The Hartree–Fock weight in sarcosine, from energy moments

Sarcosine, C₃H₇NO₂, has the SMILES CNCC(=O)O, whose order numbers its heavy atoms. The conformer taken has these (x, y, z) in Å: C1 (−0.52, 0.43, 1.66), N2 (0.69, −0.12, 1.05), C3 (0.45, −0.79, −0.21), C4 (0.13, 0.14, −1.38), O5 (0.32, 1.34, −1.38), O6 (−0.36, −0.53, −2.44), H on C1 (−1.08, 1.13, 1.02), H on C1 (−0.25, 0.95, 2.59), H on C1 (−1.19, −0.40, 1.94), H on N2 (1.35, 0.63, 0.89), H on C3 (1.33, −1.37, −0.50), H on C3 (−0.37, −1.52, −0.10), H on O6 (−0.50, 0.13, −3.15). Ĥ is the Coulomb Hamiltonian of 36 electrons (12 more are frozen) in 19 orbitals: 7a² 8a² 9a² 10a² 11a² 12a² 13a² 14a² 15a² 16a² 17a² 18a² 19a² 20a² 21a² 22a² 23a² 24a² of Hartree–Fock (RHF) in cc-pVDZ, and the lowest of the 13 virtual combinations closest to the STO-3G space. Its rounded integrals define a finite-basis problem, not the continuum one. Energies are in mEh, with totals counted from E(RHF) = −321.888 Eh. The Fock levels are 7a −1467 (46% on O6), 8a −1361 (47% on O5), 9a −1212 (50% on N2), 10a −995 (29% on C3), 11a −892 (32% on H), 12a −806 (31% on O6), 13a −704 (50% on O5), 14a −703, 15a −671 (24% on C3), 16a −624 (36% on O6), 17a −603 (26% on C1), 18a −591 (28% on O6), 19a −559 (28% on H), 20a −520 (36% on H), 21a −514 (44% on H), 22a −479 (58% on O5), 23a −457 (70% on O5), 24a −380 (70% on N2) and 25a 252 (61% on C4). Percentages are uncertified weights of orbitals on atoms (all H together) and, below, of vectors in excitations i → a of the RHF determinant (only the largest are listed).

ψ is the lowest of 190 ¹A states (in C₁), with energy E₀. Bound w = |⟨Φ|ψ⟩|², for the RHF determinant Φ, from its Lanczos coefficients a_k (diagonal) and b_k, which encode its energy moments, and a sharp floor under the second level. Bounds are rounded outwards. Widths are taken from the printed bounds; other table entries, intermediate steps and diagnostics use unrounded values.

As exceptions, (V/D)², the share of the variance and the share of the slack come from the printed numbers.

The second ¹A level (82% 23a → 25a), rounded down, is β = 248. A verified Cholesky factorization of Ĥ − β plus a rank-one term proves that only ψ lies below it (this step needs the whole matrix, and is not timed below). So w is Φ's whole weight below 248. These are the heaviest excitations in ψ, each with the norm V and mean energy D of its part of ĤΦ, and the first-order weight (V/D)² (all uncertified):
excitation | coupling V | energy D | (V/D)² | weight in ψ
22a² → 25a² | 105 | 937 | 0.013 | 0.012
16a 22a → 25a² | 43 | 1160 | 0.0014 | 0.0025
15a 22a → 25a² | 37 | 1156 | 0.0010 | 0.0017
22a → 25a | 0 | – | 0 | 0.0014
15a 16a → 25a² | 42 | 1442 | 0.00085 | 0.0011

Their V² make up 63% of the variance, b₁² = 159.72². With a₁ = 0, Cantelli's inequality gives w ≥ 248²/(248² + 159.72²) ≈ 0.706. Next, a₂ = 1341.82, so the Ritz values are 670.91 ∓ √(670.91² + 159.72²) = −18.75 and 1360.57. As E₀ is below the first, averaging (Ĥ − 1360.57)² in Φ gives w ≤ (159.72² + 1360.57²)/1379.32² ≈ 0.987 (Gauss). For the other side, the pivots of the Lanczos matrix minus β start from d₁ = −248, with d₂ = 1341.82 − 248 + 159.72²/248 = 1196.7. Closing the chain with a* = β + b₂²/d₂ = 248 + 602.01²/1196.7 = 550.8 makes β an eigenvalue, with the levels −33.8, 248 and 1678.4 (Gauss–Radau) and the lowest eigenvector (1, −0.2114, 0.2177). No spectrum with these moments has less weight below β (Chebyshev–Markov–Stieltjes), so w ≥ 1/(1 + 0.2114² + 0.2177²) ≈ 0.915.

Repeating this for 8 steps (2 ms to find a_k and b_k), the lowest levels also enclose E₀ (Lehmann, Ritz). The last column uses the uncertified w = 0.97748:
k | a_k | b_k | d_k | a* | E₀ ≥ | E₀ ≤ | w ≥ | w ≤ | width/(1 − w)
1 | 0 | 160 | −248 | 145 | −102.9 | 0 | 0.706 | 1 | 13
2 | 1342 | 602 | 1197 | 551 | −33.8 | −18.7 | 0.915 | 0.987 | 3.2
3 | 2116 | 714 | 1565 | 574 | −23.6 | −21.3 | 0.967 | 0.982 | 0.67
4 | 1531 | 848 | 957 | 999 | −22.60 | −21.92 | 0.9739 | 0.9791 | 0.23
5 | 2059 | 828 | 1060 | 895 | −22.33 | −22.13 | 0.9761 | 0.9780 | 0.084
6 | 1983 | 410 | 1088 | 402 | −22.210 | −22.189 | 0.97730 | 0.97754 | 0.011
7 | 1473 | 602 | 1070 | 586 | −22.1977 | −22.1942 | 0.977452 | 0.977499 | 0.0021
8 | 1347 | 544 | 761 | 637 | −22.1961 | −22.1953 | 0.977475 | 0.977487 | 0.00053

At k = 3, 70% of the slack is in the lower bound, whose spectrum puts 0.017 at 248. The true second level has 1.2×10⁻⁷, and the heaviest excited levels have 0.0035 at 435 (66% 22a → 25a), 0.0048 at 1062 (16% 18a 22a → 25a²) and 0.0027 at 1070 (15% 21a 22a → 25a²), uncertified. Lowering β to 113 or 32 would leave w ≥ 0.938 or 0.785. Knowing E₀ = −22.20 would give Eckart's w ≥ 248/270.20 ≈ 0.917, and Gordon's w ≤ 1/(1 + (22.20/159.72)²) ≈ 0.982, and then [0.9690, 0.9787] at k = 2, [0.9759, 0.9778] at k = 3 and [0.97695, 0.97754] at k = 4.

Varying C1–N2 (moving its two sides rigidly), with new orbitals each time:
C1–N2 | b₁ | a₂ | b₂ | β | w ≥ (Cantelli) | w at k = 2 | w later | heaviest excitation
1.30 Å | 160 | 1341 | 602 | 248 | 0.706 | [0.915, 0.987] | [0.9760, 0.9780] at k = 5 | 1.1% 22a² → 25a²
1.46 Å | 160 | 1342 | 602 | 248 | 0.706 | [0.915, 0.987] | [0.9761, 0.9780] at k = 5 | 1.2% 22a² → 25a²
1.70 Å | 160 | 1342 | 602 | 248 | 0.706 | [0.915, 0.987] | [0.9761, 0.9780] at k = 5 | 1.1% 22a² → 25a²
2.00 Å | 180 | 991 | 508 | 198 | 0.548 | [0.832, 0.971] | [0.9493, 0.9544] at k = 4 | 1.2% 24a² → 25a²
2.30 Å | 185 | 756 | 526 | 104 | 0.240 | [0.568, 0.950] | [0.9003, 0.9033] at k = 7 | 6.1% 24a² → 25a²